An exciton in a spherical nanocrystal with an ionized donor

An electron (1) and a hole (2) have the mass ratio m₂/m₁ = 1. In excitonic units, without image forces, H = −0.25∇₁² − 0.25∇₂² − 2/r₁ + 2/r₂ − 1/r₁₂, in the continuum ball r < 0.5, with ψ = 0 at its wall. Enclose E, the lowest L = 0 level.

Bounds are rounded outwards (lower ones, floors and orbital energies down, and upper ones and Ritz values up). Gaps and differences come from the printed numbers.

With T₁ and T₂ the kinetic terms, 0.2T₁ + 0.01T₂ − 1/r₁₂ is hydrogen-like with 1/μ = 0.105, so it's at least −μ/2 ≥ −4.77. The rest, with 0.8T₁ and 0.99T₂, has independent particles. Their orbitals, bounded by local energies and named as in hydrogen, put floors under the first levels. The last column is an estimate from above, from the largest basis below.
level | orbitals | their energies | floor | Ritz value
1 | 1s 1s | −3.35, 18.80 | 10.68 | 14.19
2 | 2p 2p | 8.51, 27.23 | 30.97 | 36.14
3 | 2s 1s | 18.65, 18.80 | 32.68 | 42.15
4 | 1s 2s | −3.35, 51.07 | 42.95 | 46.54
5 | 3d 3d | 19.95, 39.36 | 54.54 | 62.54
Given a floor ρ under level 2, Temple's inequality is E ≥ ⟨H⟩ − variance/(ρ − ⟨H⟩) for ⟨H⟩ < ρ. Lehmann's method optimizes it, and can use any later floor that exceeds the previous level's Ritz value, as at levels 2, 4 and 5.

Let x₁, x₂ and x₁₂ be the distances in units of the radius. Trial functions are (1 − x₁)(1 − x₂) times a polynomial Q in them.
Q = 1 has, in the unit ball, ⟨−½∇₁²⟩ = 5, ⟨−½∇₂²⟩ = 5, ⟨1/x₁⟩ = 5/2, ⟨1/x₂⟩ = 5/2 and ⟨1/x₁₂⟩ = 25/14. In H these count 2, 2, −4, 4 and −2 times. So ⟨H⟩ ≈ 10.000 + 10.000 − 10.000 + 10.000 − 3.571, and E ≤ 16.43. With variance 167.0, Temple subtracts 167.0/14.54: E ≥ 4.9, which is weaker than level 1's floor.
Q = 3 − 2x₁ + 2x₂ − x₁₂ has ⟨−½∇₁²⟩ = 29887/5216, ⟨−½∇₂²⟩ = 27203/5216, ⟨1/x₁⟩ = 995/326, ⟨1/x₂⟩ = 1453/652 and ⟨1/x₁₂⟩ = 970/489. So ⟨H⟩ ≈ 11.460 + 10.431 − 12.209 + 8.914 − 3.967, and E ≤ 14.63. With variance 63.20, Temple subtracts 63.20/16.34: E ≥ 10.76.
Q = 10 − 12x₁ + 24x₂ − 4x₁₂ + 5x₁² − 7x₁x₂ − 12x₂² + x₁x₁₂ − 3x₂x₁₂ + 2x₁₂² has ⟨−½∇₁²⟩ ≈ 5.77728, ⟨−½∇₂²⟩ ≈ 5.12280, ⟨1/x₁⟩ ≈ 3.12216, ⟨1/x₂⟩ ≈ 2.19142 and ⟨1/x₁₂⟩ ≈ 1.93005. So ⟨H⟩ ≈ 11.555 + 10.246 − 12.489 + 8.766 − 3.860, and E ≤ 14.22. With variance 5.414, Temple subtracts 5.414/16.75: E ≥ 13.89.

All Q up to a given degree, with gaps relative to ⟨1/r₁₂⟩ ≈ 3.87:
degree | functions | level whose floor is used | Lehmann lower | Ritz upper | relative gap | seconds, given the integrals
0 | 1 | 2 | 4 | 16.5 | 3.2 | 0.007
1 | 4 | 2 | 11.2 | 14.60 | 0.88 | 0.01
2 | 10 | 2 | 13.96 | 14.212 | 0.065 | 0.01
3 | 20 | 5 | 14.1789 | 14.1877 | 0.0023 | 0.02
4 | 35 | 5 | 14.18564 | 14.186185 | 1.4e-4 | 0.02
5 | 56 | 5 | 14.186087 | 14.1861291 | 1.1e-5 | 0.02
7 | 120 | 5 | 14.1861235 | 14.18612609 | 6.7e-7 | 0.03
9 | 220 | 5 | 14.18612560 | 14.18612600 | 1.0e-7 | 0.07
The first of these printed bounds to beat the floor 10.68 is at degree 1.

At degree 5, keeping only some powers of x₁₂, with the best Ritz value standing for E:
powers | functions | Lehmann | Ritz | E − Lehmann | Ritz − E
0 only | 21 | 13.95 | 14.286 | 0.24 | 0.10
0, 2, 4 | 34 | 14.106 | 14.200 | 0.080 | 0.014
0, 1 | 36 | 14.171 | 14.1902 | 0.015 | 0.0041

The best function's kinetic energies are 11.55 and 10.32, and the central charge contributes −12.48 and 8.665 (uncertified). As the radius varies:
radius | lower | upper
0.3 | 46.9478 | 46.9479
0.4 | 24.4242 | 24.4243
0.5 | 14.1861 | 14.1862
0.6 | 8.7178 | 8.7179